Charge transfer with three strictly correlated electrons on 9 sites of a simple cubic lattice

A finite lattice model has three electrons, at most two per site. The sites are A (2,0,0), B (2,0,1), C (0,1,1), D (1,1,1), E (2,1,1), F (1,0,2), G (1,1,2), H (2,1,2), J (2,1,3). The Coulomb pair energy 120/r is rounded to w = 120, 85, 69, 60, 54, 49, 42, 38 at squared distances r² = 1, 2, 3, 4, 5, 6, 8, 10. A pair on one site has w = 180. For 0 ≤ x ≤ 0.5 the mean occupations are ρ = A 0.2 + x, B 0.2, C x, D 0.5 − x, E 0.4, F 0.7 − x, G 0.6 − x, H 0.3, J 0.1 + x. A plan is a mixture of configurations (lists of occupied sites) with these means, and V(x) is the least mean repulsion of any plan.

The pair energies are
    A   B   C   D   E   F   G   H   J
A 180 120  49  69  85  54  49  54  38
B     180  54  85 120  85  69  85  54
C         180 120  60  69  85  54  42
D             180 120  85 120  85  54
E                 180  69  85 120  60
F                     180 120  85  69
G                         180 120  85
H                             180 120
J                                 180

Lower bounds. For a potential u on the sites, let c be the least of repulsion minus summed u over the 156 configurations. Averaging over a plan gives V(x) ≥ c + Σ u_i ρ_i(x), a line of slope u_A + u_C + u_J − u_D − u_F − u_G. Each u below is optimal at the stated x, and a configuration that attains c is in brackets.
1. At x = 0, u = (4, 48, 0, 66, 55, 59, 81, 51, 0) has c = 208 − 129 = 79 (ADF) and Σuρ = 170.6 − 202x, so V ≥ 249.6 − 202x.
2. At x = 0.5, u = (21, 46, 0, 36, 58, 36, 47, 43, 11) has c = 157 − 64 = 93 (ACH) and Σuρ = 122 − 87x, so V ≥ 215 − 87x.
3. Lines 1 and 2 cross at x ≈ 0.30, where u = (0, 36, 9, 60, 56, 45, 75, 60, 9) has c = 157 − 69 = 88 (ACH) and Σuρ = 155 − 162x, so V ≥ 243 − 162x.
4. Lines 1 and 3 cross at x ≈ 0.17, where u = (0, 40, 1, 62, 52, 55, 77, 48, 1) has c = 219 − 129 = 90 (AEG) and Σuρ = 159 − 192x, so V ≥ 249 − 192x.
5. Lines 2 and 3 cross at x ≈ 0.37, where u = (3, 35, 0, 43, 47, 36, 54, 39, 0) has c = 157 − 42 = 115 (ACH) and Σuρ = 117.2 − 130x, so V ≥ 232.2 − 130x.
6. Lines 1 and 4 cross at x = 0.06, where u = (0, 40, 0, 62, 51, 55, 77, 47, 0) has c = 208 − 117 = 91 (ADF) and Σuρ = 158.2 − 194x, so V ≥ 249.2 − 194x.
7. Lines 3 and 4 cross at x = 0.2, where u = (0, 36, 9, 62, 56, 47, 77, 60, 9) has c = 208 − 122 = 86 (ADH) and Σuρ = 158.6 − 168x, so V ≥ 244.6 − 168x.
8. Lines 3 and 5 cross at x ≈ 0.34, where u = (0, 36, 1, 44, 48, 37, 59, 44, 1) has c = 157 − 45 = 112 (ACH) and Σuρ = 123 − 138x, so V ≥ 235 − 138x.
9. Lines 4 and 7 cross at x ≈ 0.18, where u = (0, 36, 5, 62, 52, 51, 77, 52, 5) has c = 219 − 129 = 90 (AEG) and Σuρ = 157 − 180x, so V ≥ 247 − 180x.

Upper bounds. At both ends, and wherever the highest line changes, a plan attains it:
x = 0: 0.3 DFH + 0.3 EFG + 0.1 AEG + 0.1 AFG + 0.1 BDG + 0.1 BDJ costs 0.3·255 + 0.3·274 + 0.1·219 + 0.1·223 + 0.1·274 + 0.1·193 = 249.6.
Lines 1 and 6, x = 0.4/8 = 0.05: 0.3 DFH + 0.25 EFG + 0.15 AEG + 0.15 BDJ + 0.1 AFG + 0.05 BCG costs 0.3·255 + 0.25·274 + 0.15·219 + 0.15·193 + 0.1·223 + 0.05·208 = 239.5.
Lines 6 and 4, x = 0.2/2 = 0.1: 0.2 AEG + 0.2 DFH + 0.2 EFG + 0.1 AFH + 0.1 BCG + 0.1 BDJ + 0.1 DFJ costs 0.2·219 + 0.2·255 + 0.2·274 + 0.1·193 + 0.1·208 + 0.1·193 + 0.1·208 = 229.8.
Lines 4 and 9, x = 2/12 = 1/6: 4/15 AEG + 0.2 DFH + 1/6 BCG + 2/15 EFJ + 0.1 AFH + 0.1 DFJ + 1/30 BDJ costs (4/15)·219 + 0.2·255 + (1/6)·208 + (2/15)·198 + 0.1·193 + 0.1·208 + (1/30)·193 = 217.
Lines 9 and 7, x = 2.4/12 = 0.2: 0.2 AEG + 0.2 DFH + 0.1 AFH + 0.1 AGJ + 0.1 BCG + 0.1 BDJ + 0.1 CEF + 0.1 EFJ costs 0.2·219 + 0.2·255 + 0.1·193 + 0.1·172 + 0.1·208 + 0.1·193 + 0.1·198 + 0.1·198 = 211.
Lines 7 and 3, x = 1.6/6 = 4/15: 4/15 CEF + 0.2 BDJ + 1/6 AGH + 0.1 AFH + 0.1 AGJ + 1/15 AEG + 1/15 EFJ + 1/30 ADH costs (4/15)·198 + 0.2·193 + (1/6)·223 + 0.1·193 + 0.1·172 + (1/15)·219 + (1/15)·198 + (1/30)·208 = 199.8.
Lines 3 and 8, x = 8/24 = 1/3: 7/30 AFH + 1/6 BDJ + 2/15 AEG + 2/15 AGJ + 2/15 CEF + 2/15 CEJ + 1/30 ACH + 1/30 BCH costs (7/30)·193 + (1/6)·193 + (2/15)·219 + (2/15)·172 + (2/15)·198 + (2/15)·162 + (1/30)·157 + (1/30)·193 = 189.
Lines 8 and 5, x = 2.8/8 = 0.35: 0.25 AFH + 0.15 AEG + 0.15 BDJ + 0.15 CEJ + 0.1 AGJ + 0.1 CEF + 0.05 ACH + 0.05 BCJ costs 0.25·193 + 0.15·219 + 0.15·193 + 0.15·162 + 0.1·172 + 0.1·198 + 0.05·157 + 0.05·150 = 186.7.
Lines 5 and 2, x = 17.2/43 = 0.4: 0.3 AFH + 0.2 AEG + 0.2 BCJ + 0.2 CEJ + 0.1 ADJ costs 0.3·193 + 0.2·219 + 0.2·150 + 0.2·162 + 0.1·161 = 180.2.
x = 0.5: 0.2 ACH + 0.2 AEJ + 0.2 BCJ + 0.1 AEF + 0.1 AFH + 0.1 AGJ + 0.1 CEJ costs 0.2·157 + 0.2·183 + 0.2·150 + 0.1·208 + 0.1·193 + 0.1·172 + 0.1·162 = 171.5.
Mixing neighbouring plans attains it in between, so V is exact throughout. Its greatest sag below its end-to-end chord is 8.53, and relative to that the largest gap was 64% with 2 lines, 13% with 3 or 4, 4.7% with 5 or 6 and 2.3% with 7 or 8.

At a kink two potentials are optimal, so their difference stops a combination of counts n from fluctuating:
x | slope | in every optimal plan
0.05 | −202 → −194 | n(CJ) − n(B) = 0
0.1 | −194 → −192 | n(CEHJ) = 1
1/6 | −192 → −180 | n(CHJ) − n(BF) = 0
0.2 | −180 → −168 | 2n(H) + n(CEJ) − n(F) = 1
4/15 | −168 → −162 | n(DFG) = 1
1/3 | −162 → −138 | n(AB) − n(DGH) = 0
0.35 | −138 → −130 | n(A) − n(GH) = 0
0.4 | −130 → −87 | 7n(A) − 7n(H) − 11n(CF) − 18n(DG) = −11, and also n(CDFG) = 1
For any bias b between −130 and −87, V(x) − bx is least at x = 0.4.